A sum of squares for spinless fermions on a bow tie

The c are fermion operators, and n = c†c. There are N particles. Enclose the lowest eigenvalue E₀ of
  (a) H = −2n₁n₂ − 2n₁n₃ − 2n₂n₃ − 2n₃n₄ − 2n₃n₅ − 2n₄n₅ − (c†₁c₂ + c†₁c₃ + c†₂c₃ + c†₃c₄ + c†₃c₅ + c†₄c₅ + h.c.); N = 2
  (b) H = −2n₁n₂ + 4n₁n₃ + 4n₂n₃ + 4n₃n₄ + 4n₃n₅ − 2n₄n₅ + (2c†₁c₂ − 3c†₁c₃ − 3c†₂c₃ − 3c†₃c₄ − 3c†₃c₅ + 2c†₄c₅ + h.c.); N = 3

Bounds are rounded outwards (lower ones down, upper ones up). Unless stated otherwise, percentages come from the rounded numbers as printed.

(a) The aim is to write the energy as a constant plus squares A†A, whose means cannot be negative. H is unchanged by complex conjugation and the site permutations (1 4 2 5) and (1 2). Average the ground state over the group that these generate, and write ≃ between operators that then have equal means. Then H ≃ −4c†₁c₂ − 8c†₁c₃ − 4n₁n₂ − 8n₁n₃. Take
  A₁ = c₁ − c₂ + n₁c₂ − n₂c₁
    A₁†A₁ = n₁ + n₂ − 2n₁n₂ − (c†₁c₂ + h.c.) ≃ 2n₁ − 2c†₁c₂ − 2n₁n₂
  A₂ = c†₃ + 5n₂c†₃ + 4n₃c†₂
    A₂†A₂ = 1 + 35n₂ + 15n₃ − 51n₂n₃ − (24c†₂c₃ + h.c.) ≃ 1 + 35n₁ + 15n₃ − 48c†₁c₃ − 51n₁n₃
  (Σn − 2) ≃ −2 + 4n₁ + n₃, whose mean is 0
Let W = 48A₁†A₁ + 4A₂†A₂ − 59(Σn − 2), and compare it with the energy term by term:
operator | coefficient in W | in 24H
c†₁c₂ | 48·(−2) = −96 | −96
c†₁c₃ | 4·(−48) = −192 | −192
n₁n₂ | 48·(−2) = −96 | −96
n₁n₃ | 4·(−51) = −204 | −192
n₁ | 48·2 + 4·35 − 59·4 = 0 | 0
n₃ | 4·15 − 59 = 1 | 0
1 | 4 − 59·(−2) = 122 | 0
So 24H ≃ W − 122 − n₃ + 12n₁n₃. As ⟨W⟩ ≥ 0 and products of n's have means in [0, 1] and the other terms in [−½, ½], E₀ ≥ (−122 − 1)/24 = −41/8 = −5.125.

For an upper bound, take the state (unnormalized; a ket lists its sites' occupations, and its own creation operators stand in the order of those sites):
  4|10100⟩ + 3|10010⟩ + 3|10001⟩ + 4|01100⟩ + 3|01010⟩ + 3|01001⟩ + 4|00110⟩ + 4|00101⟩ on sites 1, 2, 3, 4 and 5, with ⟨c†₁c₂⟩ = ⟨c†₄c₅⟩ = 17/50, ⟨c†₁c₃⟩ = ⟨c†₂c₃⟩ = ⟨c†₃c₄⟩ = ⟨c†₃c₅⟩ = 6/25, ⟨n₁n₂⟩ = ⟨n₄n₅⟩ = 0, ⟨n₁n₃⟩ = ⟨n₂n₃⟩ = ⟨n₃n₄⟩ = ⟨n₃n₅⟩ = 4/25
This gives −4·(17/50) − 8·(6/25) = −82/25 from the hopping and −8·(4/25) = −32/25 from the interaction. So ⟨H⟩ = −4.56.

Hence −5.125 ≤ E₀ ≤ −4.56, a gap of 17% of the energy that the trial state gains by hopping (3.28). Numerically (uncertified) E₀ ≈ −4.5616, so the lower bound has over 99% of the slack. Of the unrounded lower bound's slack in the ground state, in shares rounded to add up, the squares in turn hold 0%, 83%, and the leftover terms 17%.

(b) Average as before. Then H ≃ 8c†₁c₂ − 24c†₁c₃ − 4n₁n₂ + 16n₁n₃. Take
  A₁ = 2c₁ + 3c₂ − 10c₃ + 6c₄ + 7c₅ + 2n₁c₂ − 9n₁c₃ − 2n₂c₁ − n₅c₄
    A₁†A₁ = 4n₁ + 9n₂ + 100n₃ + 36n₄ + 49n₅ + 12n₁n₂ + 261n₁n₃ − 11n₄n₅ + (6c†₁c₂ − 20c†₁c₃ + 12c†₁c₄ + 14c†₁c₅ − 30c†₂c₃ + 18c†₂c₄ + 21c†₂c₅ − 60c†₃c₄ − 70c†₃c₅ + 42c†₄c₅ − 65n₁c†₂c₃ + 12n₁c†₂c₄ + 14n₁c†₂c₅ − 54n₁c†₃c₄ − 63n₁c†₃c₅ + 20n₂c†₁c₃ − 12n₂c†₁c₄ − 14n₂c†₁c₅ − 2n₅c†₁c₄ − 3n₅c†₂c₄ + 10n₅c†₃c₄ − 2n₁n₅c†₂c₄ + 9n₁n₅c†₃c₄ + 2n₂n₅c†₁c₄ + h.c.) ≃ 98n₁ + 100n₃ + 96c†₁c₂ − 360c†₁c₃ + 130c†₁c₄ + n₁n₂ + 261n₁n₃ − 70n₁c†₂c₃ − 10n₁c†₂c₄ − 234n₁c†₃c₄ + 18n₁n₄c†₂c₃
  A₂ = 8c†₁ + 11c†₃ + 3c†₄ + 5c†₅ − n₁c†₂ + 5n₃c†₂ − 3n₃c†₄ − 5n₄c†₃ + 8n₄c†₅ − 4n₅c†₃ − 8n₅c†₄
    A₂†A₂ = 219 − 63n₁ − 105n₃ + 50n₄ − 81n₅ − n₁n₂ − 10n₁n₃ − 25n₂n₃ + 94n₃n₄ + 120n₃n₅ − 120n₄n₅ + 10n₁n₂n₃ − 88n₃n₄n₅ + (8c†₁c₂ − 88c†₁c₃ − 24c†₁c₄ − 40c†₁c₅ − 55c†₂c₃ − 35c†₃c₅ + 65c†₄c₅ + 11n₁c†₂c₃ + 3n₁c†₂c₄ + 5n₁c†₂c₅ − 40n₃c†₁c₂ + 24n₃c†₁c₄ − 25n₃c†₂c₅ + 39n₃c†₄c₅ + 40n₄c†₁c₃ − 64n₄c†₁c₅ + 25n₄c†₂c₃ + 9n₄c†₃c₅ + 32n₅c†₁c₃ + 64n₅c†₁c₄ + 20n₅c†₂c₃ + 16n₅c†₃c₄ − 3n₁n₃c†₂c₄ − 5n₁n₄c†₂c₃ + 8n₁n₄c†₂c₅ − 4n₁n₅c†₂c₃ − 8n₁n₅c†₂c₄ − 40n₃n₄c†₂c₅ + 40n₃n₅c†₂c₄ + h.c.) ≃ 219 − 94n₁ − 105n₃ + 146c†₁c₂ − 356c†₁c₃ − 128c†₁c₄ − 121n₁n₂ + 179n₁n₃ + 72n₁c†₂c₃ + 16n₁c†₂c₄ + 234n₁c†₃c₄ − 2n₃c†₁c₂ − 2n₃c†₁c₄ − 78n₁n₂n₃ − 6n₁n₃c†₂c₄ − 18n₁n₄c†₂c₃
  (Σn − 3) ≃ −3 + 4n₁ + n₃, whose mean is 0
Let W = A₁†A₁ + A₂†A₂ − (Σn − 3):
operator | in W | in 30H
c†₁c₂ | 96 + 146 = 242 | 240
c†₁c₃ | −360 − 356 = −716 | −720
n₁n₂ | 1 − 121 = −120 | −120
n₁n₃ | 261 + 179 = 440 | 480
n₁ | 98 − 94 − 4 = 0 | 0
c†₁c₄ | 130 − 128 = 2 | 0
n₁c†₂c₃ | −70 + 72 = 2 | 0
n₁c†₂c₄ | −10 + 16 = 6 | 0
n₃ | 100 − 105 − 1 = −6 | 0
n₁c†₃c₄ | −234 + 234 = 0 | 0
n₁n₄c†₂c₃ | 18 − 18 = 0 | 0
n₃c†₁c₂ | −2 | 0
n₃c†₁c₄ | −2 | 0
n₁n₂n₃ | −78 | 0
n₁n₃c†₂c₄ | −6 | 0
1 | 219 + 3 = 222 | 0
So 30H ≃ W − 222 + 6n₃ − 2c†₁c₂ − 4c†₁c₃ − 2c†₁c₄ + 40n₁n₃ − 2n₁c†₂c₃ − 6n₁c†₂c₄ + 2n₃c†₁c₂ + 2n₃c†₁c₄ + 78n₁n₂n₃ + 6n₁n₃c†₂c₄. Thus E₀ ≥ (−222 − 1 − 2 − 1 − 1 − 3 − 1 − 1 − 3)/30 = −47/6 ≥ −7.8334.

For an upper bound, take the state:
  2|11010⟩ − 2|11001⟩ + |10110⟩ − |10101⟩ − 2|10011⟩ − |01110⟩ + |01101⟩ + 2|01011⟩ on sites 1, 2, 3, 4 and 5, with ⟨c†₁c₂⟩ = ⟨c†₄c₅⟩ = −3/10, ⟨c†₁c₃⟩ = ⟨c†₂c₃⟩ = ⟨c†₃c₄⟩ = ⟨c†₃c₅⟩ = 1/5, ⟨n₁n₂⟩ = ⟨n₄n₅⟩ = 2/5, ⟨n₁n₃⟩ = ⟨n₂n₃⟩ = ⟨n₃n₄⟩ = ⟨n₃n₅⟩ = 1/10
This gives 8·(−3/10) − 24·(1/5) = −36/5 from the hopping and −4·(2/5) + 16·(1/10) = 0 from the interaction. So ⟨H⟩ = −36/5 = −7.2.

Hence −7.8334 ≤ E₀ ≤ −7.2, a gap of 8.8% of the energy that the trial state gains by hopping (7.2). Numerically E₀ ≈ −7.2111, so the lower bound has 98% of the slack. The squares hold 10%, 2%, and the leftover terms 88%.